The one-dimensional soft-Coulomb model of [He–H–H]⁺

Three electrons on a continuous line repel by w(r) = 1/√(r² + 1), in atomic units. Fixed nuclei of charges 2, 1 and 1 at x = −2, 0 and 2 attract each with v(x) = −2/√((x + 2)² + 1) − 1/√(x² + 1) − 1/√((x − 2)² + 1). E is the lowest quartet, and E′ the second quartet. Nuclear repulsion is not included.

Bounds, including those on v and orbital energies, are rounded outwards (lower ones down, upper ones up). Gaps come from the printed numbers.

Cutting the line at ±17 with Neumann conditions can only lower E, and v ≥ −0.245 outside. With one, two or three electrons out there, their repulsion dropped and the rest bounded as below, the energy is at least −3.767 − 0.245 = −4.012, −2.309 − 2 × 0.245 = −2.799 or −3 × 0.245 = −0.735. So a lower bound for |x| < 17 holds on the whole line, up to −4.012.

At the nuclei, v(−2) = −2 − 1/√5 − 1/√17 = −2.690, v(0) = −2/√5 − 1 − 1/√5 = −2.342 and v(2) = −2/√17 − 1/√5 − 1 = −1.932. Inside the cuts, orbitals 1 to 7 have energies of at least −2.309, −1.851, −1.425, −1.040, −0.760, −0.578, −0.449. Dropping w gives E ≥ −2.309 − 1.851 − 1.425 = −5.585.

A preliminary trial state gives E ≤ −4.45. Bazley's inequality w ≥ P[P(w + c)⁻¹P]⁻¹P − c holds for any projection P and shift c > 0. If P keeps the orbital products with energy under the cutoff −4.45 + 3c, all others stay at or above −4.45, and a finite matrix gives the bound. Projected singly, the pairs in the orbitals (1,2,3), even or odd under exchange, would trade means for harmonic means:
pair | number | ⟨w⟩ | 1/⟨1/(w + 0.02)⟩ − 0.02
(1,2) odd | 1 | 0.530 − 0.112 ≈ 0.418 | 0.370
(1,3) odd | 1 | 0.460 − 0.055 ≈ 0.405 | 0.346
(2,3) odd | 1 | 0.488 − 0.118 ≈ 0.370 | 0.295
First order is about −5.585 + 0.418 + 0.405 + 0.370 ≈ −4.392. The cutoff −4.39 keeps ten quartets and gives −4.490. The best trial state's main configurations in the first eight orbitals have these uncertified weights.
orbitals | energy | in that matrix's lowest state | in the best trial state
(1,2,3) | −2.309 − 1.851 − 1.425 = −5.585 | 0.9312 | 0.9084
(1,2,5) | −2.309 − 1.851 − 0.760 = −4.920 | 0.0337 | 0.0437
(1,3,4) | −2.309 − 1.425 − 1.040 = −4.774 | 0.0299 | 0.0368
(1,2,4) | −2.309 − 1.851 − 1.040 = −5.200 | 0.0045 | 0.0063
(2,3,4) | −1.851 − 1.425 − 1.040 = −4.316 | left out | 0.0023
(1,2,7) | −2.309 − 1.851 − 0.449 = −4.609 | 0.0005 | 0.0006
(3,4,5) | −1.425 − 1.040 − 0.760 = −3.225 | left out | 0.0003
all others | – | 0.0002 | 0.0016

Rayleigh–Ritz with walls at ±17 gives upper bounds, and gaps are relative to w's effect, 1.13.
c | cutoff | Neumann states | lower | upper | gap | time
0.02 | −4.39 | 10 | −4.490 | −4.452 | 3.4% | 40 ms
0.2 | −3.85 | 28 | −4.469 | −4.455 | 1.2% | 50 ms
0.5 | −2.95 | 99 | −4.4618 | −4.4574 | 0.39% | 70 ms
1 | −1.45 | 468 | −4.45951 | −4.45855 | 0.085% | 0.28 s
1.5 | 0.05 | 1297 | −4.45907 | −4.45875 | 0.028% | 1.6 s
So −4.45907 ≤ E ≤ −4.45875. The trial state has ⟨Σw⟩ ≈ 1.06 and largest natural occupations 1.000, 0.997, 0.997, 0.003, with 1.256, 0.807 and 0.937 electrons nearest to x = −2, 0 and 2.

The same method encloses the other state.
state | bound without w (inside the cuts) | main orbitals and weight | lower | upper | minus E
second quartet | −5.200 | (1,2,4), 76% | −4.15553 | −4.15532 | [0.30322, 0.30375]

Moving the three nuclei gives:
spacings | nuclear repulsion | that plus E | E′ − E
1, 1 | 3w(1) + 2w(2) = 3.0157 | [−1.8839, −1.8821] | [0.2399, 0.2430]
1.5, 1.5 | 3w(1.5) + 2w(3) = 2.2966 | [−2.3786, −2.3771] | [0.27538, 0.27759]
2, 2 | 3w(2) + 2w(4) = 1.826712 | [−2.63236, −2.63203] | [0.30322, 0.30375]
2.5, 2.5 | 3w(2.5) + 2w(5) = 1.5064 | [−2.75691, −2.75625] | [0.31156, 0.31352]
3.5, 3.5 | 3w(3.5) + 2w(7) = 1.1070 | [−2.83440, −2.83380] | [0.29671, 0.29861]
The total falls at each step outwards.